Bound states of a tree with eight attractive vertices and three leads

The wires are AB, BD, BE, CF, FI, IK, JL, MN of length 1; DG, LM of length 2; AC, EH, GJ of length 3. Half-infinite leads start at B, D and H. A continuous ψ has the energy ∫ψ′² + Σαψ(vertex)², with α = −2 at B, F, H and J; α = −1 at D, E, G and L; α = 0 at K and N; α = 1 at A, C, I and M. Count the levels λ = −κ² below the continuum, and bound them.

Bounds on λ and κ are rounded outwards (lower ones down, upper ones up), and for the supersolution κ coth κℓ is rounded down and κ/sinh κℓ up. Percentages and factors come from the printed bounds, and are rounded up.

For given vertex values, named after the vertices, the least energy is approached with ψ linear on the wires and nearly constant on the leads:

7A²/3 + B² + 7C²/3 + D²/2 + E²/3 − G²/6 − 5H²/3 + 3I² − 2J²/3 + K² + L²/2 + 5M²/2 + N² − 2AB − 2AC/3 − 2BD − 2BE − 2CF − DG − 2EH/3 − 2FI − 2GJ/3 − 2IK − 2JL − LM − 2MN
= −(5/3)(H + E/5)² + (2/5)(E − 5B/2)² + (K − I)² + 2(I − F/2)² − (1/2)(F + 2C)² + (13/3)(C − A/13)² + (30/13)(A − 13B/30)² − (29/15)(B + 15D/29)² + (59/58)(D − 29G/59)² − (73/177)(G + 59J/73)² − (29/73)(J + 73L/29)² + (175/58)(L − 29M/175)² + (423/175)(M − 175N/423)² + (248/423)N².

With five negative squares, there are exactly five negative levels.

Cutting every wire at its midpoint lowers all levels, and forcing ψ = 0 at a vertex's neighbours raises the lowest. Either way, each attractive vertex is left at the centre of a star, whose κ solves one equation.

vertex | cut star | pinned star
B | κ[1 + 3 tanh(κ/2)] = 2, κ ≤ 0.889 | unbound: Σ1/ℓ = 3 ≥ 2
D | κ[1 + tanh(κ/2) + tanh(κ)] = 1, κ ≤ 0.562 | unbound: Σ1/ℓ = 3/2 ≥ 1
E | κ[tanh(κ/2) + tanh(3κ/2)] = 1, κ ≤ 0.816 | unbound: Σ1/ℓ = 4/3 ≥ 1
F | κ[2 tanh(κ/2)] = 2, κ ≤ 1.544 | unbound: Σ1/ℓ = 2 ≥ 2
G | κ[tanh(κ) + tanh(3κ/2)] = 1, κ ≤ 0.714 | κ[coth(2κ) + coth(3κ)] = 1, κ ≥ 0.323
H | κ[1 + tanh(3κ/2)] = 2, κ ≤ 1.044 | κ[1 + coth(3κ)] = 2, κ ≥ 0.997
J | κ[tanh(κ/2) + tanh(3κ/2)] = 2, κ ≤ 1.304 | κ[coth(κ) + coth(3κ)] = 2, κ ≥ 0.787
L | κ[tanh(κ/2) + tanh(κ)] = 1, κ ≤ 0.888 | unbound: Σ1/ℓ = 3/2 ≥ 1

So −2.39 ≤ λ₁ ≤ −0.994.

For given vertex values, the least energy plus κ²∫ψ² is a quadratic form. Its matrix Q has the diagonal α + κ×(leads) + Σκ coth κℓ and the off-diagonals −κ/sinh κℓ. At κ = 1.1, (κ coth κℓ, κ/sinh κℓ) is (1.374, 0.824) for ℓ = 1; (1.127, 0.247) for ℓ = 2; (1.102, 0.082) for ℓ = 3. Rounded down and applied to (1, 1, 1, 1, 1, 3, 2, 1, 1, 23, 1, 13, 2, 2), Q gives

A: 3.476×1 − 0.824×1 − 0.082×1 = 2.57
B: 3.222×1 − 0.824×(1 + 1 + 1) = 0.75
C: 3.476×1 − 0.082×1 − 0.824×3 = 0.922
D: 2.601×1 − 0.824×1 − 0.247×2 = 1.283
E: 1.476×1 − 0.824×1 − 0.082×1 = 0.57
F: 0.748×3 − 0.824×(1 + 1) = 0.596
G: 1.229×2 − 0.247×1 − 0.082×23 = 0.325
H: 0.202×1 − 0.082×1 = 0.12
I: 3.748×1 − 0.824×(3 + 1) = 0.452
J: 0.476×23 − 0.082×2 − 0.824×13 = 0.072
K: 1.374×1 − 0.824×1 = 0.55
L: 1.501×13 − 0.824×23 − 0.247×2 = 0.067
M: 3.501×2 − 0.247×13 − 0.824×2 = 2.143
N: 1.374×2 − 0.824×2 = 1.1

Such a positive vector with no negative row (a supersolution) makes Q positive semidefinite, so λ₁ ≥ −1.21. In general Q has one negative pivot for each level below −κ². Take the pivots from A to N.

At κ = 1.095 they are 3.47, 3.01, 3.47, 2.36, 1.22, 0.546, 1.19, 0.188, 2.49, 0.463, 1.10, 0.025, 1.04, 0.719, and at 1.094 the negative one is M's −0.062, so −1.1991 ≤ λ₁ ≤ −1.1968.
At κ = 1.003 they are 3.32, 2.73, 3.32, 2.09, 1.02, 0.412, 1.01, 0.0013, 1.87, 0.313, 0.929, −0.955, 3.43, 1.10, and at 1.002 the negative ones are H's −0.00076 and L's −0.97, so −1.0061 ≤ λ₂ ≤ −1.0040.
At κ = 0.898 they are 3.16, 2.42, 3.16, 1.78, 0.787, 0.267, 0.799, −0.215, 0.628, 0.143, 0.029, −4.18, 3.23, 1.02, and at 0.897 the negative ones are H's −0.22, K's −0.0067 and L's −4.2, so −0.8065 ≤ λ₃ ≤ −0.8046.
At κ = 0.645 they are 2.81, 1.74, 2.79, 1.03, 0.061, −0.047, −0.231, −0.031, 98.4, 1.23, 1.09, 0.156, 1.94, 0.686, and at 0.644 the negative ones are F's −0.049, G's −0.27, H's −0.098 and L's −0.43, so −0.4161 ≤ λ₄ ≤ −0.4147.
At κ = 0.369 they are 2.50, 1.12, 2.46, 0.146, −5.34, −0.295, −0.046, −0.748, 6.39, 2.00, 0.894, 0.153, 1.26, 0.288, and at 0.368 the negative ones are E's −5.5, F's −0.30, G's −0.048, H's −0.76 and N's −0.027, so −0.13617 ≤ λ₅ ≤ −0.13542.

Against those upper bounds, κ² of the deepest cut stars overstates the binding energies by at most 100%, 70%, 36%, 91% and a factor of 5.9, and the supersolution, with κ set just above the numerical ground state's, overstates the first by at most 1.2%.